Delsarte–Yudin bounds for 13 particles on the sphere S³ with the flat-topped repulsion exp(−r³)

N = 13 classical particles lie on the unit sphere in ℝ⁴, and r is the chord between two. The energy E sums exp(−r³) over all 78 pairs, and E₀ is its minimum. Particles may coincide.

Bounds are rounded outwards (lower ones down, upper ones up). Gaps and the slack on the trial come from the printed bounds.

Write exp(−r³) as f(t), with t = x·y = 1 − r²/2. The zonal polynomials of S³ are P₁ = t, P₂ = (4t² − 1)/3, P₃ = 2t³ − t, P₄ = (16t⁴ − 12t² + 1)/5, P₅ = (16t⁵ − 16t³ + 3t)/3, … By the addition theorem, each structure factor S_k = 1 + (2/13) Σ_pairs P_k(t) is a sum of squares. For h = Σ c_k P_k,
E = 84.5 c₀ − 6.5 h(1) + Σ_pairs (f − h) + 6.5 Σ_(k≥1) c_k S_k,
so E₀ ≥ 84.5 c₀ − 6.5 h(1) if h ≤ f and c₁, c₂, … ≥ 0. Numerically f = 0.186 + 0.432 P₁ + 0.376 P₂ + 0.135 P₃ − 0.0267 P₄ − 0.0551 P₅ − 0.0300 P₆ + … The negative P₄ term rules out h = f.

Linear programs find h, and interval arithmetic proves h ≤ f. The dual optimum (uncertified) gives a particle w partners at each contact point t, and its first negative S_k shows the least degree worth trying next.
degree | t (w) with w ≥ 0.01 | f(t) | lower bound | next S_k ≤ −0.002 (k ≤ 20) | seconds
1 | −0.083 (12) | 0.041 | 3.21 | S₂ = −2.9 | 0.06
2 | −1 (2.1), 0.114 (9.9) | 0.0003, 0.095 | 6.06 | S₃ = −2.2 | 0.07
3 | −0.748 (3.2), 0.126 (8.5), 1 (0.32) | 0.001, 0.099, 1 | 7.602 | S₆ = −0.092 | 0.05
6 | −0.734 (3.3), 0.138 (8.4), 1 (0.3) | 0.002, 0.104, 1 | 7.603 | – | 0.06

The best of 300 descents has, numerically, the same distances around every particle. Its pairs lie at t = −0.663 (×26), 0.068 (×26), 0.344 (×26), where f = 0.002324, 0.07863, 0.2227 (at the unrounded t). Its S_k start 0, 0, 0, 0.65, 2.7, 0.70. Its verified energy gives 7.603 ≤ E₀ ≤ 7.897. Random positions average 14.478, so the correlation energy (the amount that the upper bound saves) is 6.581. Relative to the correlation energy, the gap is 71% at degree 1, 28% at 2, 4.5% at 3 and 4.5% at 6.

A short certificate is exactly
h = 0.1666 + 0.388 P₁ + 0.328 P₂ + 0.116 P₃,
with h ≤ f proved on 16 subintervals. It has h(1) = 0.9986 against f(1) = 1, so E₀ ≥ 7.586. Its slack on the trial is 0.311. From unrounded values, the S_k supply under 0.1% of that. The table shares out the rest, assigning the trial's pairs to the nearest local minimum of f − h.
t | P₁, P₂, P₃ | f | h | pairs | share of slack
−0.753 | −0.753, 0.423, −0.101 | 0.0014 | 0.0014 | 26 | 6.5%
0.126 | 0.126, −0.312, −0.122 | 0.0992 | 0.0989 | 52 | 93.5%
1 | 1, 1, 1 | 1.0000 | 0.9986 | 0 | 0%

The same h gives E₀ ≥ 0.0833N² − 0.4993N for every N.
N | lower | upper
11 | 4.587 | 4.775
12 | 6.003 | 6.169
13 | 7.586 | 7.897
14 | 9.336 | 9.820
15 | 11.253 | 11.842